Closed-walk bounds for the Γ-matrix Kitaev model on a modulated diamond lattice, K = (3, 2)

Spins 3/2, each with five anticommuting Hermitian matrices Γ that square to 1, sit on an infinite diamond lattice with a periodic pattern of couplings. Its 3D cell has eight sites (A1, A2, B1 to B4, C1, C2), and B4(0,0,−1) is B4 shifted by (0,0,−1) cells. Each cell's 16 bonds form two symmetry classes:
class 1, K₁ = 3: A1–B1, A1–B2, A1–B3, A1–B4(0,0,−1), A2–B1, A2–B2(−1,0,0), A2–B3(0,−1,1), A2–B4 (making a connected net)
class 2, K₂ = 2: B1–C1(0,−1,0), B1–C2, B2–C1, B2–C2(1,1,0), B3–C1(−1,0,−1), B3–C2(0,1,0), B4–C1, B4–C2(1,0,1) (making a connected net)
A site uses a different Γ for each of its bonds in H = Σ K ΓᵢΓⱼ. Bound the ground-state energy per site, e, without assuming a flux sector.

Bounds are rounded outwards (lower ones down, upper ones up). Gaps come from the printed bounds.

Kitaev's mapping turns H into free Majorana fermions with conserved bond signs uᵢⱼ = −uⱼᵢ = ±1. For the best signs, e = −⟨|ε|⟩/2, averaged over the eigenvalues ε of Mᵢⱼ = iKuᵢⱼ. Row sums show |ε| ≤ 12. The moments μₙ = ⟨εⁿ⟩ count closed walks, and odd loops cancel against their reverses. Let w₁, w₂ be the mean product of iu around these loops, from −1 (π flux) to 1:
w₁: A1–B1–A2–B4–C1–B2, eight hexagons a cell
w₂: A1–B2–C1–B1(0,1,0)–C2(0,1,0)–B3, eight hexagons a cell
With ΣK² = 36 at A1, 26 at B1 and 16 at C1,
  μ₂ = 26
  μ₄ = 1258
  μ₆ = 72488 + 3888w₁ + 1728w₂
  μ₈ = 4525582 + 632448w₁ + 258048w₂ + 69408v
where −1 ≤ v ≤ 1 averages the 24 further loops a cell that 8 steps can trace.

Cauchy–Schwarz gives e ≥ −√μ₂/2 ≥ −2.5496. An even polynomial that touches t = |ε| from above at 3 and 8 uses more:
  83520 + 13465t² − 170t⁴ + t⁶ − 63888t = (t − 3)²(t − 8)²(145 + 22t + t²) ≥ 0.
Averaging gives 63888⟨|ε|⟩ ≤ 292238 + 3888w₁ + 1728w₂, which is at most 297854, at w₁ = 1 and w₂ = 1. So e ≥ −148927/63888 > −2.3311.

For a trial sector, take u = 1 along each bond as listed, but −1 on A1–B1, A1–B2, B1–C2 and B2–C2(1,1,0), repeated in every cell. Then w₁ = 1 and w₂ = 1, and this sector has μ₄ = 1258 and μ₆ = 78104. Hölder's inequality gives e ≤ −√(μ₂³/μ₄)/2 ≤ −1.8689, and polynomials under |ε| of degree 8, 12 and 32 give −2.1088, −2.1845 and −2.2460. An uncertified band sum is −2.2555.

Any even polynomial above |ε| on [0, 12] bounds e from below once every loop is given its worst flux. A linear program picks one of each degree, and Sturm's theorem checks it. The last two columns describe the uncertified optimum, and like the gap they use the loop relations.
degree | loop types | e ≥ | with loop relations | relative gap to −2.2460 | touches at t | w₁, w₂
2 | 0 | −2.5496 | −2.5496 | 14% | 5.1 | –
4 | 0 | −2.4437 | −2.4437 | 8.8% | 4.6, 12.0 | –
6 | 2 | −2.3260 | −2.3260 | 3.6% | 3.4, 8.1 | 1, 1
8 | 8 | −2.3175 | −2.3114 | 2.9% | 3.2, 7.8, 12.0 | 1, 1
10 | 32 | −2.3067 | −2.2872 | 1.8% | 2.7, 6.3, 9.1 | 1, 1
12 | 148 | −2.3067 | −2.2824 | 1.6% | 2.6, 6.0, 8.9, 12.0 | 1, 1
The 3644 loop relations at degree 12 are among the linear inequalities that follow when two loops' signs fix that of a third.

The best lower bound is the table's entry for degree 12 with loop relations, from a separate polynomial that isn't printed. So −2.2824 ≤ e ≤ −2.2460. At degree 12 with the loop relations, w₁ ≤ −0.46 would force e ≥ −2.2458, so over 27% of those hexagons have zero flux. The 0.0364 between the bounds is too wide for this energy argument to fix the sign of w₁ or w₂.